Is there a complete gap above band 1 of a hexagonal lattice with plane group p3m1?

An atom in the infinite continuum has H = −∇² + V with

V = −1.5 [sin x − sin y − sin(x − y)] − 1.5 [cos(2x − y) + cos(x − 2y) + cos(x + y)] + 1.5 [sin 2x − sin 2y − sin(2x − 2y)].

The coordinates are the phases bᵢ·r of the cell's reciprocal basis, so ∇² = ∂x² + ∂x∂y + ∂y², with energies in units of ħ²b₁²/2m. Reciprocal vectors G = (h, j) have integer entries, and |G|² = h² + hj + j². Bound Δ = min E₂(k) − max E₁(k), over the whole Brillouin zone of the primitive cell.

Bounds are rounded outwards (lower ones down, upper ones up), and squared distances are rounded up. Percentages and bounds on Δ come from the printed numbers, unless marked “before rounding” or “by slope”.

Term by term V ≥ −(1.5×3 + 1.5×3 + 1.5×3) = −13.5, and subdividing the cell proves V ≥ v = −12.3. Treated as separate oscillators (uncertified), the wells give Δ ≈ 5.7.

well at (in units of π) | per primitive cell | V | curvatures κ | quanta √(2κ) | lowest level
(2/3, 4/3) | 1 | −12.3 | 16.5, 16.5 | 5.74, 5.74 | −6.6
(0, 0) | 1 | −4.5 | 6.75, 6.75 | 3.67, 3.67 | −0.8

Symmetry and time reversal leave 1/12 of the zone, a triangle with corners Γ = (0, 0), M = (1/2, 0) and K = (1/3, 1/3), where |k|² ≤ 1/3. Plane waves up to a cutoff give upper bounds. On the rest H(k) ≥ d(G) = (|G| − |k|max)² − 12.3. If every d exceeds −2.1, subtracting Σ V|G⟩⟨G|V/(d + 2.1) over them (Schur) gives a lower matrix, whose levels below −2.1 are lower bounds at every k. Where a coarse search puts the edges, the two matrices give:

G² up to | waves | least d | E₁ at K | E₂ at M
3 | 13 | (√4 − 0.577)² − 12.3 ≈ −10.3 | ≤ −4.62, no lower bound | ≤ −0.68, no lower bound
4 | 19 | (√7 − 0.577)² − 12.3 ≈ −8.0 | ≤ −5.67, no lower bound | ≤ −1.03, no lower bound
13 | 55 | (√16 − 0.577)² − 12.3 ≈ −0.6 | [−7.95, −6.89] | [−3.80, −1.99]
27 | 97 | (√28 − 0.577)² − 12.3 ≈ 9.9 | [−6.994, −6.981] | [−2.229, −2.196]
49 | 187 | (√52 − 0.577)² − 12.3 ≈ 31.7 | [−6.98638, −6.98635] | [−2.21084, −2.21076]

With 187 waves, the symmetry points and corners show that Δ ≤ −2.21 + 6.99 = 4.78:

k | levels for V = 0 | E₁ | E₂
Γ | 0, 1 (×6) | [−6.99, −6.98] | [−2.22, −2.21]
M | 1/4 (×2) | [−6.99, −6.98] | [−2.22, −2.21]
K | 1/3 (×3) | [−6.99, −6.98] | [−2.22, −2.21]

In between, use that H(k) − |k|² is affine in k. Cut the domain into six cells and freeze the lowest state of each centre. Its energy is at least E₁ and convex in k, so the corners prove E₁ ≤ −6.95:

corners | top Ritz value there
Γ, (1/4, 0), (1/12, 1/12) | −6.97, −6.97, −6.98
(1/12, 1/12), (1/4, 0), (1/6, 1/6) | −6.97, −6.97, −6.97
(1/6, 1/6), (1/3, 1/12), K | −6.97, −6.97, −6.95
(1/4, 0), (1/3, 1/12), (1/6, 1/6) | −6.97, −6.97, −6.97
(1/4, 0), M, (1/3, 1/12) | −6.97, −6.97, −6.98
(1/3, 1/12), M, K | −6.97, −6.97, −6.95

For E₂, cut the domain afresh, and in each cell add to the lower matrix a large multiple of the projector on the centre's lowest state. That has rank one, so the least eigenvalue μ is still at most E₂. For any point c, μ − |k − c|² is concave in k, so its least value at the corners bounds the whole cell. With rounded entries this gives E₂ ≥ −2.27:

corners | μ there | c | squared distance to c | least difference
Γ, (1/4, 0), (1/6, 1/6) | −2.24, −2.22, −2.23 | (0.07, 0.07) | 0.02, 0.03, 0.03 | −2.26
(1/6, 1/6), (1/3, 1/12), (1/4, 1/4) | −2.22, −2.22, −2.22 | (0.25, 0.17) | 0.01, 0.01, 0.01 | −2.23
(1/4, 0), (1/3, 1/12), (1/6, 1/6) | −2.22, −2.22, −2.22 | (0.25, 0.08) | 0.01, 0.01, 0.01 | −2.23
(1/4, 0), M, (1/3, 1/12) | −2.23, −2.23, −2.22 | (0.38, 0) | 0.02, 0.02, 0.01 | −2.25
(1/4, 1/4), (1/3, 1/12), K | −2.22, −2.23, −2.23 | (0.33, 0.21) | 0.01, 0.02, 0.02 | −2.25
(1/3, 1/12), M, K | −2.22, −2.23, −2.25 | (0.4, 0.21) | 0.03, 0.04, 0.02 | −2.27

Conversely, E₁ ≥ −6.98638 at Γ and E₂ ≤ −2.21076 at M, so Δ ≤ 4.77562. The slack is the distance to that, as a share of its size. Now bisect the worst cell repeatedly, each half keeping its parent's bound if that is better. Here the corner values and distances aren't rounded. For comparison, the last column uses only that √(E + 12.3) has slope at most 1 in k, with at least as many cells.

cells | max E₁ ≤ | min E₂ ≥ | Δ ≥ | slack | time | Δ ≥, by slope
1 + 1 | −6.86 | −2.39 | 4.47 | 6.4% | 53 ms | 0.97
6 + 6 | −6.958 | −2.255 | 4.703 | 1.5% | 0.4 s | 2.94
24 + 24 | −6.979 | −2.222 | 4.757 | 0.39% | 1.9 s | 3.86
100 + 100 | −6.9846 | −2.2132 | 4.7714 | 0.088% | 6.9 s | 4.31
400 + 400 | −6.98592 | −2.21120 | 4.77472 | 0.019% | 33 s | 4.54

So 4.77472 ≤ Δ ≤ 4.77562, and the gap is complete. Before rounding, the cutoff's uncertainty in the two levels behind the upper bound makes up 9.6% of this interval. The cells that could still hold the edges are too spread out to locate them. The oscillator estimate is about 1.2 times the gap.

The same proof at other depths gives:

V scaled by | max E₁ | min E₂ | Δ
0.25 | [−0.69, −0.67] | [0.19, 0.20] | [0.86, 0.89]
0.5 | [−2.54, −2.53] | [−0.18, −0.16] | [2.35, 2.38]
0.75 | [−4.69, −4.68] | [−0.77, −0.76] | [3.91, 3.93]
1 | [−6.98638, −6.98592] | [−2.21120, −2.21076] | [4.77472, 4.77562]